Boundary terms in a cluster bound for the spinless t–V model on a chain with four-rings and five sites per cell at n = 3/10

Spinless fermions move on an infinite one-dimensional lattice with sites A, B, C, D and E in each cell. Each cell's bonds, with the far end's cell offset in brackets, are of three types:
  α: A–C, A–E
  β: B–C, B–E, C–D, D–E
  γ: A–E(1), C–A(1)
Coordination numbers are 4 for A, C and E, and 2 for B and D.

  H = Σ_bonds [−t T_ij + V n_i n_j],

with T_ij = c†_i c_j + h.c. and n_i = c†_i c_i. Here t = 1 and V = 1.5. There are n = 3/10 fermions per site, or 3/2 per cell, and e is the ground-state energy per site.

Take the cluster A0 C0 A1 B1 C1 D1 E1 A2 E2, with sites numbered 1 to 9 in that order. Sites are named by position, so B1 is site B of cell 1. Which equalities between the means of equivalent operators raise its lower bound on e most, starting from equal weights?

Bounds are rounded outwards (lower ones down, upper ones up), and a tiny safety margin can shift even round values. Gaps and percentages come from the printed numbers.

Averaging a ground state over the lattice's symmetries keeps its energy and gives equivalent terms equal means. The equivalent sites are B ~ D and C ~ E. So if a cluster operator h has the same total coefficient, for each type of term, as one cell of H − μ Σ n_i, then 5e − 1.5μ = ⟨h⟩, which is at least the lowest level λ of h over all sectors of particle number. Each bound has its own best μ, and a cluster's means refer to a mixture of the lowest states of h with the right density. The cluster has the bonds α 12 35 37 89, β 45 47 56 67, γ 17 23 39 58. Equal weights give
  h = −0.5(T_12 + T_17 + T_23 + T_35 + T_37 + T_39 + T_58 + T_89) − (T_45 + T_47 + T_56 + T_67) + 0.75(n_1 n_2 + n_1 n_7 + n_2 n_3 + n_3 n_5 + n_3 n_7 + n_3 n_9 + n_5 n_8 + n_8 n_9) + 1.5(n_4 n_5 + n_4 n_7 + n_5 n_6 + n_6 n_7) − μ[(1/3)(n_1 + n_3 + n_8) + (n_4 + n_6) + 0.5(n_2 + n_5 + n_7 + n_9)],
and e ≥ −0.6405 at μ ≈ −1.00. The largest sector has 126 states. Some of the means that should agree are (uncertified)
  T_12 0.776, T_35 0.166;
  n_1 n_2 0.011, n_3 n_5 0.041;
  T_17 0.312, T_23 0.375;
  n_1 n_7 0.077, n_2 n_3 0.028;
  n_1 0.402, n_3 0.176;
  n_2 0.428, n_5 0.308.

Upper bounds come from trial states. Uncorrelated sites, filled at random, have energy 0.216. A Hartree–Fock state in a quadrupled cell (densities that differ by up to 0.33 on equivalent sites) gives e ≤ −0.4949. Matrix-product states of bond dimension 16, 40 and 100 give e ≤ −0.5090, −0.5112 and −0.5116. A gap is the distance from a lower bound to −0.5116, relative to the energy 0.216 + 0.5116 = 0.7276 gained over the uncorrelated sites.

If operators F and G are equivalent in the lattice, a multiple of F − G may be added to h, and the best one forces ⟨F⟩ = ⟨G⟩. Below, operators are averaged over the permutations generated by (4 6) and (1 8)(2 9)(5 7). For the five types of operator whose means disagree most, among simple ones on up to three orbitals, imposing just the most violated relation gives
  T_12 − T_35, with mean 0.610: e ≥ −0.5785;
  n_1 − n_3, with mean 0.226: e ≥ −0.6346;
  n_5 T_89 − n_2 T_37, with mean 0.158: e ≥ −0.6208;
  n_2 − n_5, with mean 0.120: e ≥ −0.6344;
  n_5 T_38 − n_2 T_13, with mean 0.071: e ≥ −0.6305.
Each step below makes such trials and keeps the best, reoptimizing all coefficients. An arrow is a translation, and ~ another symmetry.
step | F | G | their sites | ⟨F⟩, ⟨G⟩ before | both after | lower bound | its rise as a share of the starting gap
1 | T_12 | T_35 | A0 C0 → A1 C1 | 0.776, 0.166 | 0.248 | −0.5785 | 48%
2 | n_1 T_27 | n_3 T_27 | A0 C0 E1 ~ A1 C0 E1 | −0.004, −0.047 | −0.025 | −0.5726 | 4.6%
3 | n_3 n_5 | n_1 n_2 | A1 C1 → A0 C0 | 0.097, 0.046 | 0.071 | −0.5697 | 2.2%
4 | n_1 T_23 | n_3 T_17 | A0 C0 A1 ~ A1 A0 E1 | 0.149, 0.128 | 0.134 | −0.5689 | 0.6%
5 | n_1 | n_3 | A0 → A1 | 0.354, 0.291 | 0.308 | −0.5684 | 0.4%
6 | T_23 | T_17 | C0 A1 ~ A0 E1 | 0.551, 0.499 | 0.534 | −0.5677 | 0.5%
7 | n_2 T_17 | n_5 T_39 | C0 A0 E1 → C1 A1 E2 | 0.179, 0.167 | 0.176 | −0.5674 | 0.2%
8 | n_3 T_12 | n_1 T_37 | A1 A0 C0 ~ A0 A1 E1 | 0.049, 0.044 | 0.045 | −0.5672 | 0.2%
9 | n_5 | n_2 | C1 → C0 | 0.385, 0.375 | 0.381 | −0.5669 | 0.2%
10 | n_2 T_37 | n_5 T_89 | C0 A1 E1 → C1 A2 E2 | 0.073, 0.062 | 0.065 | −0.5665 | 0.3%

At step 2 the largest mismatch, 0.131 between T_23 and T_17, would have gained 0.0019, against 0.0059 for the one kept. Steps 2, 4, 7, 8 and 10 bring in operators that h did not contain. Rounded to three decimals, the final certificate, at μ = −0.107, adds to h
  (T_12 − T_35) + 1.233(n_1 T_27 − n_3 T_27) + 1.048(n_3 n_5 − n_1 n_2) − 0.389(n_1 T_23 − n_3 T_17) + 0.69(n_1 − n_3) + 0.575(T_23 − T_17) + 0.716(n_2 T_17 − n_5 T_39) + 0.564(n_3 T_12 − n_1 T_37) + 0.484(n_5 − n_2) + 0.364(n_2 T_37 − n_5 T_89).
With 0, 1, 2, … fermions the lowest levels are about 0.00, −2.53, −2.672, −2.672, −2.39, −1.71, −0.95, 0.52, 5.49, 12.53. The proved minimum gives e ≥ [−2.6718 − 0.107 × 1.5]/5 ≥ −0.5665.

Optimizing the weights of H's terms imposes 6 relations and gives −0.5695. Whole families add to that:
family | more relations | lower bound | share of that gap closed
+ n_k T_ij | 6 | −0.5665 | 5.2%
+ n_k n_i n_j | 2 | −0.5690 | 0.9%
+ the families on up to three orbitals together | 8 | −0.5664 | 5.4%
The single families' largest mismatches at the optimized weights are n_1 T_27 −0.019 against n_3 T_27 −0.039; n_1 n_3 n_7 0.010 against n_1 n_2 n_3 0.006.
The last row took 0.2 s from a warm start, and the ten chosen relations reach 99.9% of its gain over their starting point.

The gap 0.0548 of the best bound splits among the terms of H by the difference of their uncertified means:
term | coefficient per site | mean in the bound | in the best trial state | part of the gap
T_ij on α bonds | −0.4 | 0.273 | 0.243 | 0.012
n_i n_j on α bonds | 0.6 | 0.074 | 0.061 | −0.008
T_ij on β bonds | −0.8 | 0.424 | 0.430 | −0.005
n_i n_j on β bonds | 1.2 | 0.025 | 0.027 | 0.002
T_ij on γ bonds | −0.4 | 0.537 | 0.408 | 0.052
n_i n_j on γ bonds | 0.6 | 0.037 | 0.040 | 0.002

Result: −0.5664 ≤ e ≤ −0.5116, a gap of 7.5%. The lower bound comes from adding the families on up to three orbitals together, by a separate certificate that is not shown. The best mean-field energy found, −0.4949, is too high by 0.0167 to 0.0715.